A dilute two-dimensional Bose gas with one repulsive step

Spinless bosons fill the plane, with ħ = mass = 1 and a pair potential v(r) that is 100 up to r = 1 and 0 beyond. We bound the ground-state energy per particle, e, in the thermodynamic limit, at the densities n = 0.001, n = 2×10⁻⁸, n = 10⁻²⁵ and n = 2×10⁻³⁹.

Bounds on e are rounded outwards (lower ones down, upper ones up), and the gaps between them come from the printed numbers. Each k² is rounded down.

Solve ∇²f = vf outwards, with I₀(κr) and K₀(κr), κ = √v: κ = 10 gives f′/f = 9.486 at r = 1. Matching ln(r/a) gives the scattering length a = exp(−1/9.486) = 0.8999. Energies marked * are in units of the dilute limit, 2πn/|ln na²|.

Dyson's lemma. If −∇²f + vf = k²f has f > 0 and f′ ≥ 0 up to R, then integrating along rays in the other particles' Voronoi cells gives H ≥ k²X/2, where X counts the particles with a neighbour within R. The others form a packing, so their share is at most 2/(√3 nR²) (Thue), and e ≥ k²(1 − share)/2.

From above, take such an f with f′(b) just above 0, scaled to 1 from b on. Its product over pairs has e = (n/2)∫g(v − ½∇²ln f) (Jackson–Feenberg). The bracket is nonnegative, and as f ≤ 1 the pair distribution obeys g ≤ f²/(1 − h)², with h = n∫(1 − f²). So e ≤ e₂/(1 − h)², where e₂ = (n/2)∫(f′² + vf²).

Quantity | n = 0.001 | n = 2×10⁻⁸ | n = 10⁻²⁵ | n = 2×10⁻³⁹
na² | 0.000810 | 1.62×10⁻⁸ | 8.10×10⁻²⁶ | 1.62×10⁻³⁹
R | 46 | 11000 | 4.7×10¹² | 3.4×10¹⁹
k² | 0.000292 | 1.9×10⁻⁹ | 3.17×10⁻²⁷ | 3.9×10⁻⁴¹
packed share | 0.5457 | 0.477 | 0.523 | 0.4994
e* ≥ | 0.0751 | 0.0709 | 0.0695 | 0.0693
b | 15 | 3000 | 1.5×10¹² | 10¹⁹
h | 0.13067 | 0.0358 | 0.01268 | 0.00722
e₂* | 1.35908 | 1.1381 | 1.03548 | 1.0241
e* ≤ | 1.7984 | 1.2242 | 1.0623 | 1.0391

Cells (Lieb–Yngvason). In Neumann cells of side ℓ, keep a share η of the kinetic energy, with gap Δ = ηπ²/(2ℓ²), and turn the rest into UX, with U = (1 − η)k²/2. In the constant state |0⟩ of p particles, let q be the chance that a pair is within R, and q₀ ≤ 1 its value without walls. Then ⟨X⟩ ≥ x = p(q/q₀)(1 − (1 − q₀)^(p−1)), and counting pairs gives ⟨X²⟩/⟨X⟩ ≤ w = min(p, p(p − 1)q[2 + (p − 2)(4q₀ + (p − 3)q)]/x). Since X ≥ X|0⟩⟨0|X/⟨X⟩, the cell's energy Eₚ is at least the smaller root of E² − (Δ + Uw)E + ΔUx, and E₁ = 0. If Eₚ ≥ μp − c up to a p at which Eₚ ≥ μp, superadditivity extends that to all p, and e ≥ μ − c/(nℓ²). The tables show a few p, and their x, w and Eₚ* use unrounded inputs.

n = 0.001: ℓ = 44, R = 16, k² = 0.00355 and η = 0.65 give Δ* = 1.88, U* = 0.704 and q = 0.2959. Take μ* = 0.1915.
p | 2 | 3 | 4
x | 0.5919 | 1.407 | 2.280
w | 2.000 | 3.000 | 4.000
Eₚ* | 0.2584 | 0.5388 | 0.7676
Eₚ* − μ*p | −0.1246 | −0.0357 | 0.0016
The worst of all p ≤ 4 is p = 1, so e* ≥ 0.1915 − 0.1915/1.936, which certifies 0.0925.

n = 2×10⁻⁸: ℓ = 9900, R = 3100, k² = 2.8×10⁻⁸ and η = 0.56 give Δ* = 4.02, U* = 0.879 and q = 0.2310. Take μ* = 0.2955.
p | 2 | 4 | 6
x | 0.4619 | 2.006 | 3.785
w | 2.000 | 4.000 | 6.000
Eₚ* | 0.2980 | 1.102 | 1.782
Eₚ* − μ*p | −0.293 | −0.08 | 0.009
The worst of all p ≤ 6 is p = 1, so e* ≥ 0.2955 − 0.2955/1.9602, which certifies 0.144.

n = 10⁻²⁵: ℓ = 4.5×10¹², R = 1.5×10¹², k² = 3.24×10⁻²⁶ and η = 0.28 give Δ* = 6.27, U* = 1.07 and q = 0.2565. Take μ* = 0.4313.
p | 2 | 4 | 6
x | 0.5129 | 2.128 | 3.893
w | 2.000 | 4.000 | 6.000
Eₚ* | 0.4322 | 1.597 | 2.589
Eₚ* − μ*p | −0.4304 | −0.1282 | 0.0012
The worst of all p ≤ 6 is p = 1, so e* ≥ 0.4313 − 0.4313/2.025, which certifies 0.218.

n = 2×10⁻³⁹: ℓ = 3.2×10¹⁹, R = 1.1×10¹⁹, k² = 3.82×10⁻⁴⁰ and η = 0.22 give Δ* = 7.54, U* = 1.06 and q = 0.2699. Take μ* = 0.4734.
p | 2 | 4 | 6
x | 0.5398 | 2.185 | 3.933
w | 2.000 | 4.000 | 6.000
Eₚ* | 0.4690 | 1.738 | 2.841
Eₚ* − μ*p | −0.4778 | −0.1556 | 0.0006
The worst of all p ≤ 6 is p = 2, so e* ≥ 0.4734 − 0.4778/2.048, which certifies 0.240.

Result | n = 0.001 | n = 2×10⁻⁸ | n = 10⁻²⁵ | n = 2×10⁻³⁹
e* ≥, cells reoptimized for Temple's Ux(Δ − Uw)/(Δ − Ux) | 0.0772 | 0.108 | 0.192 | 0.223
best gap/upper bound | 95% | 88% | 79% | 77%